Torsional levels of 2-(2-furyl)pyridine

Let φ be the O–C–C–N dihedral angle of 2-(2-furyl)pyridine (SMILES c1ccc(-c2ccco2)nc1). In cm⁻¹, on 2π-periodic functions,

H = −F d²/dφ² + V, F = 0.504, V = 1354 + 344 cos φ − 963 cos 2φ + 133 cos 3φ + 93 cos 4φ + 7 cos 5φ.

V was fitted to MP2/def2-TZVP energies along a relaxed scan (rms error 10 cm⁻¹), and F to the inverse reduced moment of inertia; the rounded numbers define H. Let E₀ < E₁ < … be the levels whose states are even in φ. Bound the ground level E₀ and the spacings above it, and find what they prove about the shape of 2-(2-furyl)pyridine. All claims are about this model, not about experiment.

Bounds, including derived ones, the tabulated min U and any figure marked "at least" or "at most", are rounded outwards (lower ones down, upper ones up). Percentages come from the printed numbers.

Between 0° and 180°, V peaks at 90° (2410.0). The well at 0° has V = 968.0000 and V″ = 648.0000, so its harmonic quantum is √(2·0.504·648.0000) = 25.5575 and its harmonic ground level 980.7788. The well at 180° has V = 0.0000 and V″ = 4080.000, so its harmonic quantum is √(2·0.504·4080.000) = 64.1299 and its harmonic ground level 32.0650.

For any S(φ), Barta's inequality with exp S gives E₀ ≥ min U, where U = V − 0.504(S″ + S′²). A cosine series S makes U a polynomial in cos φ, whose minimum is checked by Sturm's theorem.

S = −63.46 cos φ gives U ≈ 339.1528 + 312.0162 cos φ + 51.8472 cos 2φ + 133.0000 cos 3φ + 93.0000 cos 4φ + 7.0000 cos 5φ, with the minima 293 at 60° and 31.9626 at 175°.

S = −66.89 cos φ − 0.854 cos 2φ gives a U with the minima 32.4662 at 63° and 31.9761 at 175°.

S = −66.8354696 cos φ + 0.42995835 cos 2φ + 0.5606377 cos 3φ gives a U with the minima 32.008820 at 171° and 32.008820 at 180°.

cosines in S | best min U found | distance to the upper bound 32.008828, relative to the zero-point energy 32.0 | time
1 | 31.962 | 0.15% | 100 ms
2 | 31.976 | 0.10% | 100 ms
3 | 32.008820 | 2.5×10⁻⁵% | 200 ms

Excited levels need another argument. Keep cos mφ for m ≤ M. Within the omitted waves H ≥ 0.504m², and only the first 5 of them couple back, so a finite matrix bounds every level from below. That floor passes E₈ only from m ≈ √(981.7/0.504) = 44.1. The upper ends are Ritz values, and the results after this table use M = 70. Rows that would repeat the one above are left out.

M | E₀ | E₈ | time
10 | [−248, 48] | [145, 2066] | 8 ms
20 | [−90, 33] | [367, 1198] | 10 ms
30 | [32.00846, 32.00890] | [600, 1043] | 20 ms
40 | [32.008827, 32.008828] | [807, 982] | 40 ms
50 | [32.008827, 32.008828] | [978.2, 981.8] | 50 ms
60 | [32.008827, 32.008828] | [981.716167, 981.716168] | 70 ms

In this table Barta's bound with 3 cosines is passed at M = 40. The lowest harmonic level, 32.0650, is too high by at least 0.056.

With E₁ in [159.5779, 159.5780], the spacing E₁ − E₀ is 127.56 to 127.57. The same truncation works in the other sector, where the bounds are subtracted before rounding. Among sin mφ, the lowest level is 63.902 to 63.903 above E₀. E₀ is about 2378.0 below the lowest peak, at 90°.

Which levels belong to the well at 0°? A Ritz vector's residual, over the certified distance to the neighbouring levels, bounds the error in any probability (Davis–Kahan), here by 4×10⁻⁷. The weights from 0° to 90°, with its symmetric images, are:

level | energy | weight
E₀ | [32.008827, 32.008828] | ≤ 0.001
E₁ | [159.5779, 159.5780] | ≤ 0.001
E₂ | [286.1579, 286.1580] | ≤ 0.001
E₅ | [659.0295, 659.0296] | ≤ 0.001
E₆ | [780.7053, 780.7054] | ≤ 0.001
E₇ | [900.9004, 900.9005] | ≤ 0.001
E₈ | [981.716167, 981.716168] | ≥ 0.999

The omitted levels, E₃ to E₄, have weights of at most 0.001. So E₈ is the first of these levels to lie mostly in that range, and it is below the well's rim, 2410.0. That conformer of 2-(2-furyl)pyridine is 949.70 to 949.71 cm⁻¹ above the ground level. Against the well at 180°, the minima alone would say 968.00, and the harmonic levels 948.71.

Gaps and ratios use the printed bounds unless stated. Intermediate decimals and uncertified values are each rounded from full precision, but the harmonic levels and the differences between wells use the printed ones.